A four-state model of the C5–C6 π bond order in CH₂CHNNCHCH₂, bounded by hand

C₄H₆N₂ is the planar all-trans zigzag CH₂–CH–N–N–CH–CH₂, numbered 1 to 6 in that order. Its chain bonds lie in the yz plane at ±30° to +y, with the even atoms towards +z, and all its angles are 120°. Its bonds, and their symmetric copies, are C1–C2 = 1.34, C2–N3 = 1.39, N3–N4 = 1.25 and C–H = 1.09 Å. Take the Coulomb Hamiltonian Ĥ of 6 π electrons (38 more are frozen) in 6 orbitals: π₁² π₂² π₃² of Hartree–Fock (RHF) in cc-pVDZ, and the 3 virtual π combinations closest to the STO-3G space. A is the C5–C6 π bond order, ½(u†v + v†u) summed over spin, for their atomic p_x orbitals u and v, averaged over its C₂h images. Atomic orbitals are the valence STO-3G functions, projected on the active orbitals and Löwdin-orthogonalized.

Keep only the RHF determinant Φ and the normalized parts π₃² → π₄² of ĤΦ, π₂ → π₄ of AΦ and π₂ π₃ → π₄ π₅ of ĤΦ. In that order, rounding defines a finite model. With rows separated by semicolons, the energy above Φ's, in 0.01 Eh, is
H = [0, 6, 0, 9; 6, 55, −7, −16; 0, −7, 38, 1; 9, −16, 1, 90],
and A = 0.9389 + 0.01B, with
B = [0, 0, 10, 0; 0, −56, 0, 0; 10, 0, −32, −4; 0, 0, −4, −75].
Enclose ⟨B⟩ in the lowest eigenvector ψ of H, whose eigenvalue is E₀. Bounds are rounded outwards.

The bounds on s² and 2sΔ, and the second proof's energy U, are rounded up before they are used. Widths and the percentage come from the printed numbers.

Without its first row and column, H has Gershgorin discs that start at 55 − 7 − 16 = 32, 38 − 7 − 1 = 30 and 90 − 16 − 1 = 73. By interlacing, its second eigenvalue is at least β = 30. The discs of B give −79 ≤ B ≤ 10. A trial vector with mean energy U and variance σ² is within an angle of ψ whose sine s obeys s² ≤ σ²/(σ² + (β − U)²). If B has mean b and variance Δ² in it, splitting ψ along and across it gives b − 2sΔ − s²(b + 79) ≤ ⟨B⟩ ≤ b + 2sΔ + s²(10 − b).

Φ itself has U = b = 0, σ² = 6² + 9² = 117 and Δ² = 10² = 100. So s² ≤ 117/(117 + 30²) ≈ 0.116, 2sΔ ≤ 6.82, and ⟨B⟩ lies in [−16, 8].

First-order perturbation theory gives (1, −6/55, 0/38, −9/90), and 20 times that rounds to v = (20, −2, 0, −2). Then v·v = 408, Hv = (−30, 42, 12, 32) and Bv = (0, 112, 208, 150), so U = −748/408 ≈ −1.83333, σ² = 3832/408 − U² ≈ 6.0310, b = −524/408 ≈ −1.284 and Δ² = 78308/408 − b² ≈ 190.3. So s² ≤ 6.0310/(6.0310 + 31.833²) ≈ 0.00592, 2sΔ ≤ 2.13, and ⟨B⟩ lies in [−3.9, 1.0].

Correcting each entry but the first by its residual over H_ii − U gives (20, −2 − 38.3/56.8, −12/39.8, −2 − 28.3/91.8), and 5 times that rounds to v = (100, −13, −2, −12). Then v·v = 10317, Hv = (−186, 91, 3, 26) and Bv = (−20, 728, 1112, 908), so U = −20101/10317 ≈ −1.948338, σ² = 43562/10317 − U² ≈ 0.42633, b = −24584/10317 ≈ −2.383 and Δ² = 2591392/10317 − b² ≈ 245.5. So s² ≤ 0.42633/(0.42633 + 31.948²) ≈ 0.000418, 2sΔ ≤ 0.641, and ⟨B⟩ lies in [−3.1, −1.7].

A second proof needs no gap. If H + λB − L is positive, its mean in ψ gives λ⟨B⟩ ≥ L − E₀ ≥ L − U, with U = −1.9483 from the last v. Each L is just under the lowest eigenvalue of H + λB, found numerically, at the best of 12 round λ of each sign. For λ = 0.05 and L = −2.1041 that matrix is [2.1041, 6, 0.5, 9; 6, 54.3041, −7, −16; 0.5, −7, 38.5041, 0.8; 9, −16, 0.8, 88.3541]. Eliminating from the last row up, exactly but shown rounded, leaves [1.18733, 7.62981, 0.41851; 7.62981, 51.40667, −6.85513; 0.41851, −6.85513, 38.49686], then [1.18278, 7.70433; 7.70433, 50.18598], and finally 1.18278 − 7.70433²/50.18598 ≈ 5×10⁻⁵. All pivots are positive, so ⟨B⟩ ≥ (−2.1041 + 1.9483)/0.05 = −3.116.

For λ = −0.05 and L = −1.8387 that matrix is [1.8387, 6, −0.5, 9; 6, 59.6387, −7, −16; −0.5, −7, 41.4387, 1.2; 9, −16, 1.2, 95.5887]. Eliminating from the last row up, exactly but shown rounded, leaves [0.99132, 7.50645, −0.61298; 7.50645, 56.96056, −6.79914; −0.61298, −6.79914, 41.42364], then [0.98225, 7.40584; 7.40584, 55.84457], and finally 0.98225 − 7.40584²/55.84457 ≈ 0.0001. All pivots are positive, so ⟨B⟩ ≤ (−1.8387 + 1.9483)/(−0.05) = −2.192.

The second proof's interval is 1.5 times narrower than the first proof's best. Together they put ⟨B⟩ in [−3.1, −2.192], and this model's ⟨A⟩ in [0.9079, 0.91698]. Diagonalization (uncertified) gives E₀ = −1.9563, a second eigenvalue of 35.3 against β = 30, and ⟨B⟩ = −2.640, of whose size the width is 34%. With all ¹Ag states of these orbitals, ⟨A⟩ would be 0.876; the bounds cover neither the truncation nor the rounding.